Particular solutions in a convex hexagon

The vertices are A(0, 0), B(1, 0), C(4, 1), D(2, 2), E(1, 2) and F(0, 1), anticlockwise. Enclose the lowest eigenvalues of the continuum −∇² with hard walls.

Bounds are rounded outwards (lower ones down, upper ones up), and the relative error ε is rounded up.

In polar coordinates about a corner, with θ = 0 on the next side and continuous across the polygon, write [ν] = J_ν(2.16r) sin νθ. If ν is a multiple of 180°/angle, this vanishes on both adjacent sides. The sum u of the terms below solves −∇²u = 2.16²u exactly, and is fitted to be small on the walls. Every fit starts from an accurate finite-element estimate of the level.

corner | angle | terms | r, θ at (1.4, 1) | value there
A | 90° | −4.5[2] − 0.27[4] | 1.720, 35.5° | −1.850
B | 161.57° | 1.13[1.114] + 1.78[2.228] − 1.84[3.342] + 1.65[4.456] | 1.077, 49.8° | 1.017
C | 45° | −1.64[4] | 2.600, 26.6° | −0.617
D | 153.43° | 1.4[1.173] + 0.93[2.346] + 0.7[3.519] | 1.166, 59.0° | 0.866
E | 135° | 1.74[4/3] + 1.03[8/3] + 0.43[4] | 1.077, 66.8° | 0.924
F | 135° | 0.97[4/3] − 0.88[8/3] − 2.4[4] | 1.400, 90.0° | 0.663

side | u at its midpoint, corner by corner | proved bound on its size along the side
AB | 0.0203 − 0.4037 + 0.4583 − 0.0752 = −0.0003 | 0.0035
BC | 0.1306 − 0.0580 − 0.5068 + 0.4395 = 0.0053 | 0.0081
CD | 0.9616 − 0.0875 − 0.1661 − 0.7079 = 0.0001 | 0.011
DE | 0.4324 − 0.0085 − 0.2020 − 0.2162 = 0.0057 | 0.0076
EF | −1.2145 + 0.5901 + 0.0204 + 0.6048 = 0.0008 | 0.0081
FA | −0.5943 + 0.2769 − 0.0654 + 0.3800 = −0.0028 | 0.0093

On the disc of radius 0.8 about (1.4, 1), the angular mean of u is 1.003 J₀(2.16r), whose square integrates to 1.003²π×0.8²(J₀² + J₁²), with J₀ = 0.382 and J₁ = 0.579 at the rim. So ‖u‖ ≥ 0.986. Then ε = (wall maximum)√area/‖u‖ ≤ 0.011√5/0.986 ≤ 0.025, and Moler–Payne puts a level between 2.16²/(1 ± ε), in [4.55, 4.79]. It is λ₁, since finite elements prove λ₂ ≥ 8.61. Longer sums, with the wavenumber refitted, give:

terms | relative error ε | lower | upper | time
24 | 0.0042 | 4.670 | 4.711 | 0.2 s
32 | 4.2×10⁻⁵ | 4.69032 | 4.69073 | 0.3 s
40 | 6.2×10⁻⁶ | 4.690495 | 4.690554 | 0.3 s
48 | 3.0×10⁻⁷ | 4.6905231 | 4.6905260 | 0.4 s

With one corner left out and all 40 terms placed at the others, ε is 0.023 without D (ν = 1.173), 0.020 without B (ν = 1.114), 0.017 without E (ν = 4/3), 0.012 without F (ν = 4/3), 1.9×10⁻⁵ without A (ν = 2) and 1.2×10⁻⁵ without C (ν = 4).

Higher levels are enclosed in the same way, and numbered by finite-element bounds on their neighbours.

level | the one before ≤ | the next ≥ | ε, 48 terms | enclosure
2 | 4.70 | 12.9 | 8.4×10⁻⁷ | 8.678817 to 8.678833
3 | 8.68 | 15.3 | 1.9×10⁻⁶ | 13.122318 to 13.122369
4 | 13.2 | 18.5 | 6.0×10⁻⁶ | 15.54872 to 15.54892